Order of two Bloch levels at Z in a tetragonal lattice with space group P4₂/mbc

A particle in the infinite continuum has H = −∇² + V, with

V = 1.5 C₁ − C₂
C₁ = sin 2x sin y − sin x sin 2y
C₂ = cos 2x cos z − cos 2y cos z

The coordinates are the phases bᵢ·r of the cell's reciprocal basis, so ∇² = ∂x² + ∂y² + 1.5∂z², with energies in units of ħ²b₁²/2m. Reciprocal vectors G = (h, j, l) have integer entries, and |G|² = h² + j² + 1.5l².

At Bloch vector k = (0, 0, 1/2), sector A is even under (x, y, z) → (x, y, −z) and (x + π, −y + π, z), and odd under (−x + π, y + π, z). Sector B is even under (−x + π, y + π, z) and (x, y, −z), and odd under (x + π, −y + π, z). Bound their lowest levels, E_A and E_B, and Δ = E_B − E_A.

Bounds are rounded outwards (lower ones down, upper ones up), and each term in a sum's upper bound is rounded up. Percentages, and bounds on Δ for this V, come from the printed numbers.

Term by term V ≥ −(1.5×2 + 1×2) = −5, and subdividing the cell proves V ≥ v = −3.01.

Sector A has symmetrized waves of kinetic energy 1.375, 2.375, 4.375, …, of which ten are needed.

function | kinetic energy t | mean square
f₁ = sin y cos(z/2) | 1.375 | 1/4
f₂ = sin x cos y cos(z/2) | 2.375 | 1/8
f₃ = sin 2x cos(z/2) | 4.375 | 1/4
f₄ = sin y cos(3z/2) | 4.375 | 1/4
f₅ = cos 2x sin y cos(z/2) | 5.375 | 1/8
f₆ = sin 2x cos 2y cos(z/2) | 8.375 | 1/8
f₇ = cos 2x sin y cos(3z/2) | 8.375 | 1/8
f₈ = sin 3y cos(z/2) | 9.375 | 1/4
f₉ = sin x cos 3y cos(z/2) | 10.375 | 1/8
f₁₀ = sin 3y cos(3z/2) | 12.375 | 1/4

C₁f₁ = −(1/2) f₂ + (1/2) f₃ − (1/2) f₆ + (1/2) f₉
C₂f₁ = (1/4) f₁ + (1/4) f₄ + (1/2) f₅ + (1/2) f₇ − (1/4) f₈ − (1/4) f₁₀
Vf₁ = −0.25 f₁ − 0.75 f₂ + 0.75 f₃ − 0.25 f₄ − 0.5 f₅ − 0.75 f₆ − 0.5 f₇ + 0.25 f₈ + 0.75 f₉ + 0.25 f₁₀

So f₁ has energy θ = 1.375 − 0.25 = 1.125, and squared couplings (after normalization) w₂ = 0.75²/2 = 0.28125, w₃ = 0.75² = 0.5625, w₄ = 0.25² = 0.0625, w₅ = 0.5²/2 = 0.125, w₆ = 0.75²/2 = 0.28125, w₇ = 0.5²/2 = 0.125, w₈ = 0.25² = 0.0625, w₉ = 0.75²/2 = 0.28125 and w₁₀ = 0.25² = 0.0625. W = V − v is nonnegative with mean 2.76 in f₁, so Cauchy–Schwarz gives W ≥ |Wf₁⟩⟨Wf₁|/⟨f₁, Wf₁⟩ (Aronszajn). This rank-one term lifts the lowest level of −∇² + v from −1.635 to at least E, for any E between that and the next level, −0.635, at which Σ w/(t + v − E) ≤ 2.76²/(E + 1.635) − 2.76. At E = −0.7 the left side is 0.28125/0.065 + 0.625/2.065 + 0.125/3.065 + 0.40625/6.065 + 0.0625/7.065 + 0.28125/8.065 + 0.0625/10.065 ≤ 4.327 + 0.303 + 0.041 + 0.067 + 0.009 + 0.035 + 0.007 = 4.789 and the right is at least 5.387, so E_A ≥ −0.7. V averages 0.5 in f₂, so f₁ + u f₂ has energy (1.125 − 0.75 u + 1.4375 u²)/(1 + 0.5 u²), and u = 0.4 gives E_A ≤ 0.98.

Sector B starts at t = 1.375, 2.375, 4.375, …, of which ten are needed.

function | t | mean square
g₁ = sin x cos(z/2) | 1.375 | 1/4
g₂ = cos x sin y cos(z/2) | 2.375 | 1/8
g₃ = sin x cos(3z/2) | 4.375 | 1/4
g₄ = sin 2y cos(z/2) | 4.375 | 1/4
g₅ = sin x cos 2y cos(z/2) | 5.375 | 1/8
g₆ = cos 2x sin 2y cos(z/2) | 8.375 | 1/8
g₇ = sin x cos 2y cos(3z/2) | 8.375 | 1/8
g₈ = sin 3x cos(z/2) | 9.375 | 1/4
g₉ = cos 3x sin y cos(z/2) | 10.375 | 1/8
g₁₀ = sin 3x cos(3z/2) | 12.375 | 1/4

C₁g₁ = (1/2) g₂ − (1/2) g₄ + (1/2) g₆ − (1/2) g₉
C₂g₁ = −(1/4) g₁ − (1/4) g₃ − (1/2) g₅ − (1/2) g₇ + (1/4) g₈ + (1/4) g₁₀
Vg₁ = 0.25 g₁ + 0.75 g₂ + 0.25 g₃ − 0.75 g₄ + 0.5 g₅ + 0.75 g₆ + 0.5 g₇ − 0.25 g₈ − 0.75 g₉ − 0.25 g₁₀

Here θ = 1.375 + 0.25 = 1.625, and w₂ = 0.75²/2 = 0.28125, w₃ = 0.25² = 0.0625, w₄ = 0.75² = 0.5625, w₅ = 0.5²/2 = 0.125, w₆ = 0.75²/2 = 0.28125, w₇ = 0.5²/2 = 0.125, w₈ = 0.25² = 0.0625, w₉ = 0.75²/2 = 0.28125 and w₁₀ = 0.25² = 0.0625. Now W has mean 3.26, and E = −0.68 lies between −1.635 and −0.635. The sum is 0.28125/0.045 + 0.625/2.045 + 0.125/3.045 + 0.40625/6.045 + 0.0625/7.045 + 0.28125/8.045 + 0.0625/10.045 ≤ 6.250 + 0.306 + 0.042 + 0.068 + 0.009 + 0.035 + 0.007 = 6.717, against 3.26²/0.955 − 3.26 ≥ 7.868, so E_B ≥ −0.68. V averages −0.5 in g₂, so g₁ + u g₂ has energy (1.625 + 0.75 u + 0.9375 u²)/(1 + 0.5 u²), and u = −1.1 gives E_B ≤ 1.21.

So far −1.66 ≤ Δ ≤ 1.91, which leaves the order open. Now let P project on a sector's n functions of least kinetic energy, listed above or not. Ritz's upper bound ignores the rest. Schur's lower bound keeps the couplings to them, but lowers V to −3.01 among them. Aronszajn's lowers W = V + 3.01 ≥ 0 to WP(PWP)⁻¹PW, and also bounds the second level, which Temple's inequality needs.

sector | n | Ritz (upper) | Schur | Aronszajn | Temple | (upper − best lower)/splitting | time
A | 1 | 1.13 | −0.83 | −0.70 | no bound | 816% | 5 ms
A | 4 | 0.82 | 0.58 | 0.61 | −0.13 | 94% | 4 ms
A | 11 | 0.726 | 0.656 | 0.660 | 0.457 | 29% | 5 ms
A | 25 | 0.6791 | 0.6760 | 0.6761 | 0.6557 | 1.3% | 7 ms
A | 59 | 0.676510 | 0.676438 | 0.676439 | 0.675548 | 0.032% | 13 ms
A | 131 | 0.67644522 | 0.67644503 | 0.67644503 | 0.67644094 | 8.5×10⁻⁵% | 39 ms
B | 1 | 1.63 | −0.78 | −0.68 | no bound | 1030% | 14 ms
B | 4 | 1.09 | 0.69 | 0.76 | −0.57 | 147% | 4 ms
B | 11 | 0.969 | 0.875 | 0.882 | 0.336 | 39% | 6 ms
B | 25 | 0.9034 | 0.9001 | 0.9002 | 0.8624 | 1.4% | 7 ms
B | 59 | 0.90080 | 0.90068 | 0.90069 | 0.89832 | 0.049% | 15 ms
B | 131 | 0.90069897 | 0.90069879 | 0.90069879 | 0.90069182 | 8.0×10⁻⁵% | 42 ms

Hence 0.22425357 ≤ Δ ≤ 0.22425394, and A is lower. Among all the levels at this k (uncertified), E_A is shared by bands 3 and 4 and E_B is shared by bands 7 and 8.

First-order perturbation theory gives Δ = 0.5. Second order gives 1.125 − 0.28125/1 − 0.625/3 − 0.125/4 − 0.40625/7 − 0.0625/8 − 0.28125/9 − 0.0625/11 ≈ 0.501 for A, which is provably too low, by about 78% of |Δ|. For B it gives 1.625 − 0.28125/1 − 0.625/3 − 0.125/4 − 0.40625/7 − 0.0625/8 − 0.28125/9 − 0.0625/11 ≈ 1.001, which is provably too high, by about 45% of |Δ|.

With λV in place of V, second order predicts Δ ≈ 0.5 λ.

λ | predicted | certified Δ
−1 | −0.500 | [−0.225, −0.224]
0.25 | 0.125 | [0.117, 0.118]
0.5 | 0.250 | [0.196, 0.197]
1 | 0.500 | [0.224, 0.225]
2 | 1.00 | [0.138, 0.139]
4 | 2.00 | [0.0400, 0.0401]